The monomer–dimer gas on a three-dimensional net with coordination 6 and 8

The infinite net has sites A and B in each cell (r₁,r₂,r₃). The bonds are A–A(1,0,0), A–A(0,0,1), A–B, A–B(0,−1,0), A–B(0,0,−1), A–B(1,−1,−1), B–B(0,0,1) and their translates, where a bare letter means cell 0. Dimers cover bonds, no two sharing a site, with activity z = 1/2. Bound the pressure p = lim (ln Z)/N per site.

Bounds are rounded outwards (lower ones down, upper ones up). Gaps and percentages come from the printed numbers.

By Heilmann–Lieb the matching polynomial's roots are real, with squares x ≤ 4(8 − 1) = 28. So p is the mean of g(x) = ½ ln(1 + (1/2)x), whose derivatives alternate in sign. By Godsil, ⟨xᵏ⟩ counts closed walks of length 2k on the tree of self-avoiding paths.

From A, the paths of 1, 2, … steps number 8, 48, 282, 1650, 9616, and the closed walks of 2, 4, … steps 8, 8² + 4×7 + 4×5 = 112, 8³ + 2×8×48 + 4×7² + 4×5² + 282 = 1858, then 33568 and 638780.
From B, the paths of 1, 2, … steps number 6, 38, 232, 1360, 7930, and the closed walks of 2, 4, … steps 6, 6² + 4×7 + 2×5 = 74, 6³ + 2×6×38 + 4×7² + 2×5² + 232 = 1150, then 20010 and 371924.
With two rings of 3 bonds per cell, the mean first departs from that on the tree of all non-reversing paths at k = 3: 1510 − 6×2/2 = 1504.

For k = 0, 1, …, the moments mₖ = ⟨xᵏ⟩ begin 1, 7, 93, 1504, 26789, 505352, 9902514, 199360574. The means of (28 − x)xᵏ begin 21, 103, 1100, 15323, 244740, 4247342.

A Gauss, Radau or Lobatto rule replaces the spectrum by a few weighted nodes with the same moments up to order K, fixing none, one or both ends of x's range as nodes. The others are the roots of a polynomial that is orthogonal under the weight which vanishes at those ends. The rule integrates a Hermite interpolant of g, whose remainder has one sign, so rules with a node at 0 give lower bounds and the others upper bounds.
K = 1: Lobatto gives (3/4) g(0) + (1/4) g(28), so p ≥ 0.338.
   Gauss gives g(7), so p ≤ 0.753.
K = 2: Radau gives (44/93) g(0) + (49/93) g(93/7), so p ≥ 0.535.
   Radau gives (441/485) g(103/21) + (44/485) g(28) ≈ 0.5633 + 0.1228, so p ≤ 0.687.
K = 3: Lobatto gives 0.4056 g(0) + 0.5568 g(1100/103) + 0.03762 g(28) ≈ 0 + 0.514 + 0.051, so p ≥ 0.565.
   Gauss, from the roots of 44x² − 853x + 1879, gives 0.6881 g(2.534) + 0.3119 g(16.85) ≈ 0.282 + 0.350, so p ≤ 0.632.
K = 4: Radau, from the roots of 1879x² − 47651x + 229361, gives 0.3076 g(0) + 0.4892 g(6.458) + 0.2032 g(18.90) ≈ 0 + 0.353 + 0.238, so p ≥ 0.591.
   Radau, from the roots of 12491x² − 208483x + 368269, gives 0.6233 g(2.008) + 0.3604 g(14.68) + 0.01632 g(28) ≈ 0.217 + 0.382 + 0.022, so p ≤ 0.621.
K = 5: Lobatto, from the roots of 368269x² − 8352920x + 34419671, gives 0.2776 g(0) + 0.4683 g(5.412) + 0.2469 g(17.27) + 0.007199 g(28) ≈ 0 + 0.3067 + 0.2797 + 0.0097, so p ≥ 0.596.
   Gauss, from the roots of 23517x³ − 736829x² + 5593300x − 5997571, gives 0.5045 g(1.279) + 0.3539 g(9.889) + 0.1416 g(20.16) ≈ 0.1247 + 0.3154 + 0.1703, so p ≤ 0.611.

Gaps are relative to the last row's midpoint, p ≈ 0.604.
K | p ≥ | p ≤ | gap/p
6 | 0.6012 | 0.6083 | 1.2%
7 | 0.6023 | 0.6059 | 0.60%
8 | 0.6035 | 0.6053 | 0.30%
9 | 0.60382 | 0.60471 | 0.15%
These rules and 9 exact moments took 1 s. The Mayer series begins 7/4 − 93/16 + 94/3 − 26789/128 ≈ −182.0, with growing terms. Over a range of z, K = 8 gives:
z | p ≥ | p ≤
1/8 | 0.268704 | 0.268718
1/4 | 0.41607 | 0.41629
1/2 | 0.6035 | 0.6053
1 | 0.8253 | 0.8334
2 | 1.072 | 1.097
5 | 1.423 | 1.490

The covered share of the sites is ρ = ⟨zx/(1 + zx)⟩. Its derivatives in x alternate too, and the rules without the top node are Padé approximants. These are the first few.
ρ ≤ 7z/(1 + 7z) ≤ 0.7778
ρ ≥ 49z/(7 + 93z) ≥ 0.4579
ρ ≤ (308z + 1879z²)/(44 + 853z + 1879z²) ≤ 0.6634
ρ ≥ (13153z + 158810z²)/(1879 + 47651z + 229361z²) ≥ 0.5572
ρ ≤ (164619z + 2970722z² + 5997571z³)/(23517 + 736829z + 5593300z² + 5997571z³) ≤ 0.6200
K = 9 gives 0.5954 ≤ ρ ≤ 0.6006. The Bethe approximation, which ignores rings, gives p ≈ 0.60494, and that lies 0.038% of p above the upper bound.